Spin conditions in density-matrix bounds: CoCl₂, (11e, 7o)

The model geometry, chosen for the doublet, is linear, with these bond lengths in Å: each Co–Cl 2.09. H is the Coulomb Hamiltonian of 11 electrons in the 7 natural orbitals of a CASSCF/cc-pVDZ solution, averaged equally over ²Ag and ⁴Ag, with 25 inner orbitals (8 ag, 1 b₂g, 1 b₃g, 7 b₁u, 4 b₂u, 4 b₃u) kept full. This finite model is defined by its integrals in double precision, and its lower bounds say nothing about the continuum.

Orbitals (D2h labels; main atomic weights):
1 (b₂g), 2 (b₃g): π(Co–Cl); Cl 3p 96%
3 (ag): Co 3dσ
4 (ag), 5 (b₁g): Co 3dδ
6 (b₂g), 7 (b₃g): Co 3dπ

The determinant Φ with occupations |2221220⟩ and unpaired spins up lies at −2300.4162 hartree. E is H's lowest doublet eigenvalue, in millihartree (mEh) from there, and −E will be called the correlation energy. How much does each way of imposing the spin tighten the lower bound, and can the bounds order the doublet and the quartet of this H?

Energy bounds are rounded outwards (lower ones down, upper ones up). The gaps and percentages that follow come from the printed numbers.

⟨H⟩ is linear in the one- and two-electron density matrices (the moments), so its minimum under conditions that every state obeys is a lower bound, here certified in interval arithmetic. The minimizing moments are called the optimum. With annihilators a, occupations n = a†a and their total N, ⟨B†B⟩ ≥ 0 for any linear combination B of monomials aa (D), a†a† (Q) or a†a (G). For aaa (T1) or a†aa (T2), the three-electron terms cancel in ⟨B†B + BB†⟩ ≥ 0. T2′ is ⟨B†B + CC†⟩ ≥ 0, where C is of type a†aa and B adds single annihilators to it.

Full CI (28 ²Ag functions) gives a state Ψ with the leading weights |2222111⟩ 0.505, |2221220⟩ 0.166, |2221202⟩ 0.166, |2210222⟩ 0.085, |2212022⟩ 0.075, |2212220⟩ 0.0011 and occupations 1.999, 1.999, 1.838, 1.499, 1.343, 1.161, 1.161. Φ has little weight in it, so the correlation energy here includes a change of configuration. Another doublet lies only about 0.034 mEh higher, so an optimum may resemble a mixture of states more than Ψ. Ψ proves E ≤ −62.42 and is numerically exact, so a lower bound's gap to that is its own slack. The lowest quartet (⁴Ag, led by |2222111⟩ 0.999) is at most −149.93.

With only ⟨X(N − 11)⟩ = 0, for X = 1 or a†a, every spin is admitted, so the quartet caps the bound at −149.93. ⟨X(S_z − 1/2)⟩ = 0 admits every S ≥ 1/2, so the quartet caps that bound at −149.93. ⟨S²⟩ = 3/4 can also be put on spin-averaged moments. One can also fix ⟨S²⟩ together with any S_z of the doublet. In the top component, S_z = 1/2, which is Ψ's and has 6 ↑ and 5 ↓ electrons, ⟨S₋S₊⟩ = 3/4 − 1/2×3/2 = 0, so ⟨XS₊⟩ = 0 as well.

Lower bounds on E, with gaps over the correlation energy (– was not run):
imposed | moments | DQG | DQG+T1 | DQG+T1+T2′ | seconds | ⟨S²⟩ at DQG
no spin | 197 | −172.2 (176%) | −172.2 (176%) | −152.2 (144%) | 0.1/0.2/1 | 3.75
S², averaged | 197 | −100.9 (62%) | −99.7 (60%) | −73.17 (17%) | 0.1/0.2/1 | 0.75
S_z = 1/2 alone | 483 | −172.2 (176%) | −172.2 (176%) | – | 0.4/0.7 | 3.75
S², S_z = 1/2, S₊ | 483 | −92.1 (48%) | −92.1 (48%) | −65.39 (4.8%) | 0.3/0.7/4.1 | 0.75

The top component closes 23% of the averaged DQG gap.

With S_z = 1/2 alone, the DQG optimum breaks ⟨XS₊⟩ = 0 for X = a†₇↓a₇↑.
term of XS₊ | Ψ | that optimum
a†₁↑a†₇↓a₇↑a₁↓ | 0.000 | 0.000
a†₂↑a†₇↓a₇↑a₂↓ | 0.000 | 0.000
a†₃↑a†₇↓a₇↑a₃↓ | 0.000 | 0.067
a†₄↑a†₇↓a₇↑a₄↓ | 0.000 | 0.113
a†₅↑a†₇↓a₇↑a₅↓ | 0.000 | 0.118
a†₆↑a†₇↓a₇↑a₆↓ | −0.253 | 0.146
n₇↓ − n₇↑n₇↓ | 0.253 | 0.222
sum | 0.000 | 0.666

Even in the top component, the DQG optimum violates T2, for example on orbitals 3 [Co 3dσ] and 4, 5 [Co 3dδ]. For B = a†₃↑a₅↓a₄↓ (braces are anticommutators), {B†, B} = (1−n₃↑)n₄↓n₅↓ + n₃↑(1−n₄↓)(1−n₅↓) = n₃↑ − n₃↑n₄↓ − n₃↑n₅↓ + n₄↓n₅↓ has the rounded mean 0.000 in Ψ, but −0.037 in that optimum. Alone, this inequality gains next to nothing.

With averaged moments, the DQG optimum violates T1, for example on orbitals 3 [Co 3dσ] and 6, 7 [Co 3dπ]. Take B₁ = a₆↓a₆↑a₃↑ and B₂ = a₇↓a₇↑a₃↑.
rounded mean of | averaged Ψ | DQG
{B₁†, B₁} = n₃↑n₆↑n₆↓ + (1−n₃↑)(1−n₆↑)(1−n₆↓) = 1 − n₃↑ − n₆↑ − n₆↓ + n₃↑n₆↑ + n₃↑n₆↓ + n₆↑n₆↓ | 0.247 | 0.076
{B₂†, B₂} = n₃↑n₇↑n₇↓ + (1−n₃↑)(1−n₇↑)(1−n₇↓) | 0.247 | 0.076
{B₁†, B₂} = [n₃↑ + (1−n₃↑)]a†₆↑a†₆↓a₇↓a₇↑ = a†₆↑a†₆↓a₇↓a₇↑ | −0.165 | −0.117
In the last column the cross term's size exceeds the Cauchy–Schwarz limit √(0.076×0.076) = 0.076. For B = B₁ + B₂, ⟨B†B + BB†⟩ = 0.076 + 0.076 − 2×0.117 = −0.082, against 0.164 in the averaged Ψ.

The quartet is bounded with averaged moments and ⟨S²⟩ = 15/4. With the top component's bounds and the two trial energies, that encloses its height above the doublet.
conditions | quartet ≥ | at least | at most
DQG | −172.2 | −172.2 − (−62.42) = −109.78 | −149.93 − (−92.1) = −57.83
DQG+T1 | −172.2 | −172.2 − (−62.42) = −109.78 | −149.93 − (−92.1) = −57.83
DQG+T1+T2′ | −152.18 | −152.18 − (−62.42) = −89.76 | −149.93 − (−65.39) = −84.54
DQG proves that the quartet is the lower of the two in these orbitals, and the last rung pins the splitting to a width of 5.22, or 6.0% of the trial energies' difference.